Three lower bounds compared for a quartic-plus-octic potential in two dimensions

(a) A particle in two dimensions has H = −∇² + V with V = r⁸/2 + 2r⁴ (ħ²/2m = 1). E₀ is its lowest energy. Bound E₀ by a solvable potential, by a factorization and by Temple's inequality.
(b) As in (a), with V = 4r⁸ + 2r⁴.

Bounds are rounded outwards (lower ones down, upper ones up), and energy variances are rounded up. Gaps, percentages and ratios of misses come from the rounded numbers as printed.

(a) The ground state has no node, so work among radial states. Here ∇²ψ = ψ″ + ψ′/r, with weight r.

The harmonic potential V₀ = 9r²/4 has levels eₙ = (3/2)(4n + 2). Since
  V − V₀ + 3/5 = r⁸/2 + 2r⁴ − 9r²/4 + 3/5 = (r² − 1/2)²(r⁴/2 + r²/2 + 19/8) + 1/160 ≥ 0
min–max gives E₀ ≥ 3 − 3/5 = 12/5.

For real W(r), integrating ‖ψ′ + Wψ‖² by parts gives H = A†A + U, with A = d/dr + W and U = V + div W − W², where div W = W′ + W/r (it is enough to treat ψ that vanish near r = 0). As A†A ≥ 0, E₀ ≥ inf U, and a number lies under U if the difference can be written with no negative term. With W = br³ + ar, U = r⁸/2 − b²r⁶ + (2 − 2ab)r⁴ + (4b − a²)r² + 2a, and inf U is largest near a = 1.60 and b = 0.715. For W = 7r³/10 + 8r/5,
  div W = 14r²/5 + 16/5 and W² = 49r⁶/100 + 56r⁴/25 + 64r²/25
  U = r⁸/2 − 49r⁶/100 − 6r⁴/25 + 6r²/25 + 16/5
  U − 51/16 = r⁸/2 − 49r⁶/100 − 6r⁴/25 + 6r²/25 + 1/80 = r²(r² − 17/20)²(r²/2 + 9/25) + (43/4000)(r² − 1)² + 7r²/5000 + 7/4000 ≥ 0
so E₀ ≥ 51/16 > 3.187.

Let E₁ be the next level in this sector. The harmonic potential V₀ = 9r² has levels eₙ = 3(4n + 2). Since
  V − V₀ + 277/40 = r⁸/2 + 2r⁴ − 9r² + 277/40 = (1/2)(r⁴ − 8/5)² + (18/5)(r² − 5/4)² + 1/50 ≥ 0
min–max gives E₁ ≥ 18 − 277/40 = 443/40 > 11. If E₁ ≥ ρ, then (H − E₀)(H − ρ) ≥ 0, so a state of mean energy η < ρ and variance σ² gives Temple's bounds η − σ²/(ρ − η) ≤ E₀ ≤ η.

For ψ = (1 + r²)φ with φ = e^(−2r²), (H − 3)ψ = (r¹⁰/2 + r⁸/2 + 2r⁶ − 14r⁴ + 5r² + 1)φ. Averaging over the normalized φ², ⟨rⁿ⁺²⟩/⟨rⁿ⟩ = (n + 2)/8, so ⟨r²⟩ = 1/4, ⟨r⁴⟩ = 1/8, ⟨r⁶⟩ = 3/32, ⟨r⁸⟩ = 3/32, ⟨r¹⁰⟩ = 15/128, ⟨r¹²⟩ = 45/256, ⟨r¹⁴⟩ = 315/1024, ⟨r¹⁶⟩ = 315/512, ⟨r¹⁸⟩ = 2835/2048 and ⟨r²⁰⟩ = 14175/4096. Then
  ‖ψ‖² = ⟨r⁴ + 2r² + 1⟩ = 1/8 + 1/2 + 1 = 13/8
  (ψ, (H − 3)ψ) = ⟨r¹²/2 + r¹⁰ + 5r⁸/2 − 12r⁶ − 9r⁴ + 6r² + 1⟩ = 45/512 + 15/128 + 15/64 − 9/8 − 9/8 + 3/2 + 1 = 353/512
  ‖(H − 3)ψ‖² = ⟨r²⁰/4 + r¹⁸/2 + 9r¹⁶/4 − 12r¹⁴ − 5r¹² − 50r¹⁰ + 217r⁸ − 136r⁶ − 3r⁴ + 10r² + 1⟩ = 14175/16384 + 2835/4096 + 2835/2048 − 945/256 − 225/256 − 375/64 + 651/32 − 51/4 − 3/8 + 5/2 + 1 = 52931/16384
so η = 3 + (353/512)/(13/8) = 2849/832 and σ² = (52931/16384)/(13/8) − (353/832)² < 1.81. Thus E₀ ≥ 2849/832 − 1.81/(11 − 2849/832) > 3.185.

So 3.187 ≤ E₀ ≤ 3.425, a gap of 7.2% of the zero-point energy. Numerically (uncertified) E₀ ≈ 3.2992. On the same scale the lower bounds 2.400, 3.187 and 3.185 miss it by 27%, 3.4% and 3.5%, and the upper by 3.8%.

(b) The harmonic potential V₀ = 4r² has levels eₙ = 2(4n + 2). Since
  V − V₀ + 5/4 = 4r⁸ + 2r⁴ − 4r² + 5/4 = (r² − 1/2)²(4r⁴ + 4r² + 5) ≥ 0
min–max gives E₀ ≥ 4 − 5/4 = 11/4.

With W = br⁴ + ar, U = (4 − b²)r⁸ − 2abr⁵ + 2r⁴ + 5br³ − a²r² + 2a, and inf U is largest near a = 2.19 and b = 1.57. For W = 25r⁴/16 + 35r/16,
  div W = 125r³/16 + 35/8 and W² = 625r⁸/256 + 875r⁵/128 + 1225r²/256
  U = 399r⁸/256 − 875r⁵/128 + 2r⁴ + 125r³/16 − 1225r²/256 + 35/8
  U − 65/16 = (r − 1)²[(r − 1/2)²(399r⁴/256 + 1197r³/256 + 9177r²/1024 + 1841r/256 + 221/256) + (855/4096)(r − 2/3)²] + (25/256)(r − 1/5)² ≥ 0
so E₀ ≥ 65/16 > 4.06.

The harmonic potential V₀ = 16r² has levels eₙ = 4(4n + 2). Since
  V − V₀ + 61/6 = 4r⁸ + 2r⁴ − 16r² + 61/6 = 4(r⁴ − 5/6)² + (26/3)(r² − 12/13)² + 1/234 ≥ 0
min–max gives E₁ ≥ 24 − 61/6 = 83/6.

For ψ = (1 + 2r²)φ with φ = e^(−3r²), (H − 4)ψ = (8r¹⁰ + 4r⁸ + 4r⁶ − 70r⁴ + 28r²)φ. Averaging over the normalized φ², ⟨rⁿ⁺²⟩/⟨rⁿ⟩ = (n + 2)/12, so ⟨r²⟩ = 1/6, ⟨r⁴⟩ = 1/18, ⟨r⁶⟩ = 1/36, ⟨r⁸⟩ = 1/54, ⟨r¹⁰⟩ = 5/324, ⟨r¹²⟩ = 5/324, ⟨r¹⁴⟩ = 35/1944, ⟨r¹⁶⟩ = 35/1458, ⟨r¹⁸⟩ = 35/972 and ⟨r²⁰⟩ = 175/2916. Then
  ‖ψ‖² = ⟨4r⁴ + 4r² + 1⟩ = 2/9 + 2/3 + 1 = 17/9
  (ψ, (H − 4)ψ) = ⟨16r¹² + 16r¹⁰ + 12r⁸ − 136r⁶ − 14r⁴ + 28r²⟩ = 20/81 + 20/81 + 2/9 − 34/9 − 7/9 + 14/3 = 67/81
  ‖(H − 4)ψ‖² = ⟨64r²⁰ + 64r¹⁸ + 80r¹⁶ − 1088r¹⁴ − 96r¹² − 336r¹⁰ + 5124r⁸ − 3920r⁶ + 784r⁴⟩ = 2800/729 + 560/243 + 1400/729 − 4760/243 − 40/27 − 140/27 + 854/9 − 980/9 + 392/9 = 2762/243
so η = 4 + (67/81)/(17/9) = 679/153 and σ² = (2762/243)/(17/9) − (67/153)² < 5.83. Thus E₀ ≥ 679/153 − 5.83/(83/6 − 679/153) > 3.81.

So 4.06 ≤ E₀ ≤ 4.44, a gap of 9.2% of the zero-point energy. Numerically (uncertified) E₀ ≈ 4.151. On the same scale the lower bounds 2.75, 4.06 and 3.81 miss it by 34%, 2.2% and 8.2%, and the upper by 7.0%. Here the factorization comes 0.341/0.091 ≈ 3.7 times closer than Temple's inequality.